The order of the low levels of two electrons on charges 3/2, 3/2, 3/2 and 1/2 (square, R = 1.5 bohr)

Two electrons move in the continuum around fixed point charges: X(1), X(2), X(3) and X(4) go round a square of side R, where R = 1.5. In atomic units Ĥ = h₁ + h₂ + 1/r₁₂, with h = −∇²/2 − (3/2)/r_X(1) − (3/2)/r_X(2) − (3/2)/r_X(3) − (1/2)/r_X(4). Energies omit the Coulomb energy among the centres, 2·(3/4)/1.5 + 2·(9/4)/1.5 + (3/4)/2.121 + (9/4)/2.121 ≈ 5.414. The point group is C2v, with X(1) at (0, 1.06, −0.21), X(2) at (0, 0, 0.85), X(3) at (0, −1.06, −0.21) and X(4) at (0, 0, −1.27). Levels are numbered 1¹A₁, 2¹A₁, … in each sector. How much of their order can be proved?

Bounds are rounded outwards (lower ones down, upper ones up). Gaps come from the printed numbers.

The states of h below −0.59 are counted by the eigenvalues above 1 of its Birman–Schwinger kernel. Expanding that in 1540 Sturmians, with a bound on the rest, shows that eigenvalue number 30 is at most 0.97, so there are only 29: 12×a₁ + 7×b₂ + 7×b₁ + 3×a₂. Gaussian orbitals |i⟩ approximate those, and 5×a₁ + 3×b₂ + a₂ + b₁ more allow for correlation. Bounds on their residuals prove h ≥ Σ eᵢ|i⟩⟨i| − 0.59(1 − P), where P projects on all 39. These are the main ones used below, with their radius about the centre of charge, their mean inverse distance from each kind of centre (which shows where they sit) and their e:

orbital | √⟨r²⟩ | ⟨1/r_X(1)⟩ | ⟨1/r_X(2)⟩ | ⟨1/r_X(4)⟩ | e
1a₁ | 1.12 | 0.92 | 1.21 | 0.65 | −3.679
1b₂ | 1.43 | 1.14 | 0.67 | 0.62 | −2.842
2a₁ | 1.46 | 0.76 | 1.20 | 0.73 | −2.561
1b₁ | 1.79 | 0.59 | 0.64 | 0.53 | −1.939
3a₁ | 2.0 | 0.71 | 0.58 | 0.76 | −1.687
4a₁ | 2.5 | 0.50 | 0.52 | 0.52 | −1.563
2b₂ | 2.3 | 0.53 | 0.57 | 0.46 | −1.412

Without repulsion a configuration has its bare energy, the sum of its e. A state with an electron outside P is only known to lie above −3.679 − 0.59 = −4.269, a ceiling on every bound from these orbitals. Bazley's projection restores part of the repulsion: by Cauchy–Schwarz, 1/r₁₂ is at least the operator that is (Q r₁₂ Q)⁻¹ on a set Q of configurations and 0 elsewhere, so that replacement lowers every level. Here Q holds all 1521 products, and the true Ĥ in the same space gives upper bounds (11 s). Each gap is relative to the level's distance below the one-electron ion at −3.677.

level | leading configuration (uncertified) | its bare energy | lower | upper | gap
1¹A₁ | (1a₁)² 96% | −3.679 − 3.679 = −7.358 | −6.568 | −6.531 | 1.3%
1³B₂ | 1a₁ 1b₂ 99% | −3.679 − 2.842 = −6.521 | −5.979 | −5.965 | 0.61%
1¹B₂ | 1a₁ 1b₂ 94% | −3.679 − 2.842 = −6.521 | −5.704 | −5.656 | 2.4%
1³A₁ | 1a₁ 2a₁ 98% | −3.679 − 2.561 = −6.240 | −5.674 | −5.660 | 0.71%
2¹A₁ | 1a₁ 2a₁ 87% | −3.679 − 2.561 = −6.240 | −5.453 | −5.406 | 2.7%
1³B₁ | 1a₁ 1b₁ 97% | −3.679 − 1.939 = −5.618 | −5.104 | −5.084 | 1.4%
3¹A₁ | (1b₂)² 59% | −2.842 − 2.842 = −5.684 | −5.039 | −5.012 | 2.0%
1¹B₁ | 1a₁ 1b₁ 93% | −3.679 − 1.939 = −5.618 | −5.024 | −4.981 | 3.3%
2³A₁ | 1a₁ 3a₁ 89% | −3.679 − 1.687 = −5.366 | −4.869 | −4.854 | 1.3%
2³B₂ | 1b₂ 2a₁ 98% | −2.842 − 2.561 = −5.403 | −4.866 | −4.851 | 1.3%
3³A₁ | 1a₁ 4a₁ 89% | −3.679 − 1.563 = −5.242 | −4.820 | −4.808 | 1.1%
2¹B₂ | 1b₂ 2a₁ 67% | −2.842 − 2.561 = −5.403 | −4.793 | −4.770 | 2.1%
4¹A₁ | 1a₁ 4a₁ 77% | −3.679 − 1.563 = −5.242 | −4.780 | −4.756 | 2.2%
5¹A₁ | 1a₁ 3a₁ 46% | −3.679 − 1.687 = −5.366 | −4.742 | −4.687 | 5.4%
3³B₂ | 1a₁ 2b₂ 94% | −3.679 − 1.412 = −5.091 | −4.639 | −4.625 | 1.5%

The same calculation puts every other level at −4.566 or above, so exactly 8·1 + 7·3 = 29 states lie lower, counting each level's spin and spatial degeneracy. The proved order is 1¹A₁ < 1³B₂ < {1¹B₂, 1³A₁} < 2¹A₁ < 1³B₁ < {3¹A₁, 1¹B₁} < {2³A₁, 2³B₂} < 3³A₁ < {2¹B₂, 4¹A₁} < 5¹A₁ < 3³B₂, with overlapping enclosures in braces. Repulsion puts 3³A₁ below 2¹B₂, although 1a₁ 4a₁ starts 0.161 above 1b₂ 2a₁.

Separate Temple–Lehmann bounds with correlated Gaussians narrow 1¹A₁ to [−6.5348141, −6.5347892], 1³B₂ to [−5.9665423, −5.9665243], 1³A₁ to [−5.6615996, −5.6615281], 2³B₂ to [−4.8543, −4.8519] and 3³B₂ to [−4.6335, −4.6278].

Where one configuration makes up at least half of both a triplet and a singlet of the same symmetry, the best of these enclosures test Hund's rule. The means are those of the pure configuration in each spin:

configuration | levels | ⟨r₁₂⟩ | ⟨1/r₁₂⟩ | singlet − triplet | lower level
1a₁ 1b₂ | 1³B₂, 1¹B₂ | 2.00, 1.37 | 0.566, 0.961 | [0.2625243, 0.3105423] | triplet
1a₁ 2a₁ | 1³A₁, 2¹A₁ | 1.92, 1.44 | 0.594, 0.956 | [0.2085281, 0.2555996] | triplet
1a₁ 1b₁ | 1³B₁, 1¹B₁ | 2.08, 1.82 | 0.555, 0.702 | [0.060, 0.123] | triplet
1b₂ 2a₁ | 2³B₂, 2¹B₂ | 2.04, 1.77 | 0.562, 0.751 | [0.0589, 0.0843] | triplet
1a₁ 4a₁ | 3³A₁, 4¹A₁ | 2.57, 2.51 | 0.452, 0.543 | [0.028, 0.064] | triplet